Consistent marginals for the spin-(½, 1) Heisenberg chain with single-ion anisotropy

Each cell n ∈ ℤ has spins aₙ and bₙ of lengths ½ and 1 (ħ = 1), and

H = Σₙ [aₙ·bₙ + bₙ·aₙ₊₁ − (bᶻₙ)²].

Bound the ground-state energy per cell, e, by requiring a cluster's density matrix to look translation invariant.

Gaps and percentages come from the printed, rounded numbers, unless stated otherwise.

On the consecutive sites a₁, b₁, a₂, b₂ (written a₁…b₂), sharing each term equally among its copies gives

K = (1/2) (a₁·b₁ + a₂·b₂) + b₁·a₂ − (1/2) [(bᶻ₁)² + (bᶻ₂)²],

whose translates add up to H. The sectors of K begin at −2.055 for total Sᶻ = 0 (10 states), −2.476 for ±1 (8), −1.883 for ±2 (4) and 0 for ±3 (1). So e ≥ −2.476 (bounds are verified and rounded outwards). Averaged over translations, the true state has the same reduced density matrix (marginal) on a₁b₁ and a₂b₂, and minimizing ⟨K⟩ under that condition raises the bound to −2.352. To see what matters, each row below requires one more operator to have the same mean on all its copies in the cluster. Each was picked for its gain and simplicity, from up to 13 tried at that step.

operator | copies' means in the previous optimal density matrix | e ≥ | part of the full gain so far | lost if only this row is dropped (from unrounded values)
aₙ·bₙ | −0.93, −0.46 | −2.393 | 67% | 0.7%
(bᶻₙ)² | 0.896, 0.940 | −2.379 | 78% | 23%
aᶻₙbᶻₙ | −0.449, −0.372 | −2.352 | 100% | 22%

The multipliers of these conditions add terms that cancel between translates. Rounded, they give the certificate

K′ = 0.5 a₁·b₁ + 0.5 a₂·b₂ + b₁·a₂ − 1.25 (bᶻ₁)² + 0.25 (bᶻ₂)² − 0.5 aᶻ₁bᶻ₁ + 0.5 aᶻ₂bᶻ₂.

The sectors of K′ begin at −2.359 for total Sᶻ = 0, −2.356 for ±1, −2.253 for ±2 and 0 for ±3. So e ≥ −2.359. The last row's −2.352 uses the multipliers before rounding, in a separate certificate.

On a₁…a₃, equal shares give −2.4500, and equal marginals on a₁b₁a₂ and a₂b₂a₃ give −2.3321.

operator | copies' means in the previous optimal density matrix | e ≥ | part of the full gain so far | lost if only this row is dropped (from unrounded values)
aₙ·bₙ | −0.92, −0.70 | −2.4261 | 20% | 25%
bₙ·aₙ₊₁ | −0.56, −0.93 | −2.3657 | 72% | 25%
aᶻₙbᶻₙ | −0.450, −0.378 | −2.3500 | 85% | 14%
bᶻₙaᶻₙ₊₁ | −0.381, −0.454 | −2.3336 | 99% | 14%

Rounded, the multipliers of these conditions give

K″ = 0.25 a₁·b₁ + 0.75 a₂·b₂ + 0.75 b₁·a₂ + 0.25 b₂·a₃ − 0.5 (bᶻ₁)² − 0.5 (bᶻ₂)² − 0.25 aᶻ₁bᶻ₁ + 0.25 aᶻ₂bᶻ₂ + 0.25 bᶻ₁aᶻ₂ − 0.25 bᶻ₂aᶻ₃.

The sectors of K″ begin at −2.33784 for total Sᶻ = ±½, −2.303 for ±3/2, −2.251 for ±5/2 and 0 for ±7/2. So e ≥ −2.3379. The last row's −2.3336 uses the multipliers before rounding, and the full −2.3321 uses all the conditions, in separate certificates.

Matrix-product states of bond dimension χ give e ≤ −2.3263 (χ = 2), −2.32785 (χ = 4) and −2.32790 (χ = 8 to 32). The best product state found has −2.00000, so the correlation energy is about 0.32790. The table's three lower bounds impose no condition, equal means for the terms of H, and equal marginals. The gap from the third to −2.32790 is given relative to the correlation energy.

best cluster tried of each length | states | no condition | terms of H | marginals | gap | time
b₁a₂b₂ | 18 | −2.415 | −2.415 | −2.415 | 27% | 0.03 s
a₁…b₂ | 36 | −2.476 | −2.379 | −2.352 | 7.3% | 0.05 s
a₁…a₃ | 72 | −2.4500 | −2.3657 | −2.3321 | 1.3% | 0.07 s
a₁…b₃ | 216 | −2.412 | −2.343 | −2.3298 | 0.58% | 0.1 s
b₁…b₄ | 648 | −2.362 | −2.33281 | −2.32815 | 0.076% | 1 s

Hence −2.32815 ≤ e ≤ −2.32790. The lower bound comes from the marginals on b₁…b₄, by a separate certificate that is not printed. On b₁…b₄, operators outside H close 95% of the gap left at −2.33281.

uncertified mean | optimum on 4 spins | on 7 | trial state
aₙ·bₙ | −0.720 | −0.711 | −0.711
bₙ·aₙ₊₁ | −0.736 | −0.711 | −0.711
(bᶻₙ)² | 0.895 | 0.906 | 0.906
aᶻₙbᶻₙ | −0.379 | −0.396 | −0.397

The optimum has entropy 1.19 bits on a₁…b₂ but 1.56 on a₁b₁, a drop that no translation-invariant state can have. On b₁…b₄ the drop is 0.13 bits.

With coefficient g on O = (bᶻₙ)², equal marginals within a₁…b₃ and freshly optimized trial states with χ ≤ 16 give:

g | e ≥ | e ≤ | product state | gap | ⟨O⟩ at the optimum | in the trial state
−0.25 | −1.6708 | −1.6651 | −1.2500 | 1.4% | 0.847 | 0.856
−0.5 | −1.8856 | −1.8818 | −1.5000 | 1.0% | 0.871 | 0.876
−1 | −2.3298 | −2.32790 | −2.00000 | 0.58% | 0.904 | 0.906
−1.5 | −2.78731 | −2.78635 | −2.50000 | 0.34% | 0.925 | 0.927
−2 | −3.25407 | −3.25353 | −3.00000 | 0.21% | 0.941 | 0.941